Temple's inequality for two bosons and an impurity on a square

The bonds ⟨ij⟩ are 1–2, 1–4, 2–3, 3–4. Two bosons hop with amplitude −t and an impurity with −t′. Two bosons on one site have energy U, and each boson on the impurity's site adds V. Enclose the lowest eigenvalue E₀ for
  (a) t = 1; t′ = 1; U = 2; V = 3
  (b) t = 3; t′ = 3; U = 4; V = −2

Bounds on energies and overlaps are rounded outwards (lower ones down, upper ones up). Percentages come from the rounded numbers as printed.

(a) Let ψ depend on the particles' sites, in the order named. No off-diagonal element is positive, so by Perron–Frobenius some ground state is nonnegative and has every symmetry. Up to the site permutations (1 2 3 4) and (1 3), and exchanging the bosons, the amplitudes (with their weights) are ψ₁ on [1,1,1] (4), ψ₂ on [1,1,2] (8), ψ₃ on [1,1,3] (4), ψ₄ on [1,2,1] (16), ψ₅ on [1,2,3] (16), ψ₆ on [1,3,1] (8), ψ₇ on [1,3,2] (8). The weight w counts the configurations that share an amplitude. H is symmetric for the squared norm Σ wψ², and ⟨H⟩ = Σ wψ(Hψ)/Σ wψ². On the amplitudes, H acts as
  (Hψ)₁ = 8ψ₁ − 2ψ₂ − 4ψ₄
  (Hψ)₂ = −ψ₁ + 2ψ₂ − ψ₃ − 2ψ₄ − 2ψ₅
  (Hψ)₃ = −2ψ₂ + 2ψ₃ − 4ψ₅
  (Hψ)₄ = −ψ₁ − ψ₂ + 2ψ₄ − ψ₅ − ψ₆ − ψ₇
  (Hψ)₅ = −ψ₂ − ψ₃ − ψ₄ − ψ₅ − ψ₆ − ψ₇
  (Hψ)₆ = −2ψ₄ − 2ψ₅ + 3ψ₆ − 2ψ₇
  (Hψ)₇ = −2ψ₄ − 2ψ₅ − 2ψ₆

Delete row and column 5. What is left maps (2, 3, 2, 3, 3, 5) to (−2, −4, −2, −7, −7, −12), so none of its levels is below the smallest entry-by-entry ratio of the second vector to the first (Barta). By interlacing, the second level of these equations is at least β = −12/5. Then ⟨(H − E₀)(H − β)⟩ ≥ 0 gives E₀ ≥ ⟨H⟩ − σ²/(β − ⟨H⟩), for a state of variance σ² with ⟨H⟩ < β (Temple), while E₀ ≤ ⟨H⟩.

ψ = (1, 3, 3, 2, 4, 3, 4) has Hψ = (−6, −10, −16, −11, −19, −11, −18), and
  ⟨ψ|ψ⟩ = 4 + 72 + 36 + 64 + 256 + 72 + 128 = 632
  ⟨ψ|Hψ⟩ = −24 − 240 − 192 − 352 − 1216 − 264 − 576 = −2864
  ⟨Hψ|Hψ⟩ = 144 + 800 + 1024 + 1936 + 5776 + 968 + 2592 = 13240
So ⟨H⟩ = −2864/632 = −358/79 ≤ −4.5316 and σ² = 13240/632 − (2864/632)² ≈ 0.4136. In terms of the three sums, Temple's bound is (β⟨ψ|Hψ⟩ − ⟨Hψ|Hψ⟩)/(β⟨ψ|ψ⟩ − ⟨ψ|Hψ⟩), so E₀ ≥ [−(12/5)·(−2864) − 13240]/[−(12/5)·632 + 2864] = −3979/842 ≥ −4.7257.

ψ = (4, 9, 12, 8, 15, 10, 14) has Hψ = (−18, −44, −54, −36, −68, −44, −66), and
  ⟨ψ|ψ⟩ = 64 + 648 + 576 + 1024 + 3600 + 800 + 1568 = 8280
  ⟨ψ|Hψ⟩ = −288 − 3168 − 2592 − 4608 − 16320 − 3520 − 7392 = −37888
  ⟨Hψ|Hψ⟩ = 1296 + 15488 + 11664 + 20736 + 73984 + 15488 + 34848 = 173504
So ⟨H⟩ = −37888/8280 = −4736/1035 ≤ −4.5758 and σ² = 173504/8280 − (37888/8280)² ≈ 0.0162. Then E₀ ≥ [−(12/5)·(−37888) − 173504]/[−(12/5)·8280 + 37888] ≥ −4.5834. This state's squared overlap with the ground state is at least (β − ⟨H⟩)/(β − E₀) (Eckart), and so by the lower bound at least 0.996.

Hence −4.5834 ≤ E₀ ≤ −4.5758, a gap of 0.17% of the trial energy's depth below the best unsymmetrized configuration (at 0). Numerically (uncertified) E₀ ≈ −4.57791, so the lower bound has 72% of the slack.

(b) Now
  (Hψ)₁ = −6ψ₂ − 12ψ₄
  (Hψ)₂ = −3ψ₁ + 4ψ₂ − 3ψ₃ − 6ψ₄ − 6ψ₅
  (Hψ)₃ = −6ψ₂ + 4ψ₃ − 12ψ₅
  (Hψ)₄ = −3ψ₁ − 3ψ₂ − 5ψ₄ − 3ψ₅ − 3ψ₆ − 3ψ₇
  (Hψ)₅ = −3ψ₂ − 3ψ₃ − 3ψ₄ − 3ψ₅ − 3ψ₆ − 3ψ₇
  (Hψ)₆ = −6ψ₄ − 6ψ₅ − 2ψ₆ − 6ψ₇
  (Hψ)₇ = −6ψ₄ − 6ψ₅ − 6ψ₆

Delete row and column 4. What is left maps (1, 2, 3, 3, 3, 3) to (−12, −22, −36, −42, −42, −36), so β = −14.

ψ = (3, 3, 3, 4, 3, 4, 4) has Hψ = (−66, −48, −42, −71, −63, −74, −66), and
  ⟨ψ|ψ⟩ = 36 + 72 + 36 + 256 + 144 + 128 + 128 = 800
  ⟨ψ|Hψ⟩ = −792 − 1152 − 504 − 4544 − 3024 − 2368 − 2112 = −14496
  ⟨Hψ|Hψ⟩ = 17424 + 18432 + 7056 + 80656 + 63504 + 43808 + 34848 = 265728
So ⟨H⟩ = −14496/800 = −18.12 and σ² = 265728/800 − (14496/800)² = 3.8256. Then E₀ ≥ [−14·(−14496) − 265728]/[−14·800 + 14496] = −1962/103 ≥ −19.0486.

ψ = (12, 10, 9, 14, 12, 14, 13) has Hψ = (−228, −179, −168, −253, −216, −262, −240), and
  ⟨ψ|ψ⟩ = 576 + 800 + 324 + 3136 + 2304 + 1568 + 1352 = 10060
  ⟨ψ|Hψ⟩ = −10944 − 14320 − 6048 − 56672 − 41472 − 29344 − 24960 = −183760
  ⟨Hψ|Hψ⟩ = 207936 + 256328 + 112896 + 1024144 + 746496 + 549152 + 460800 = 3357752
So ⟨H⟩ = −183760/10060 = −9188/503 ≤ −18.2664 and σ² = 3357752/10060 − (183760/10060)² ≈ 0.1111. Then E₀ ≥ [−14·(−183760) − 3357752]/[−14·10060 + 183760] ≥ −18.2925. This state's squared overlap with the ground state is at least 0.993.

Hence −18.2925 ≤ E₀ ≤ −18.2664, a gap of 0.16% of the trial energy's depth below the best unsymmetrized configuration (at −2). Numerically E₀ ≈ −18.2715, so the lower bound has 80% of the slack.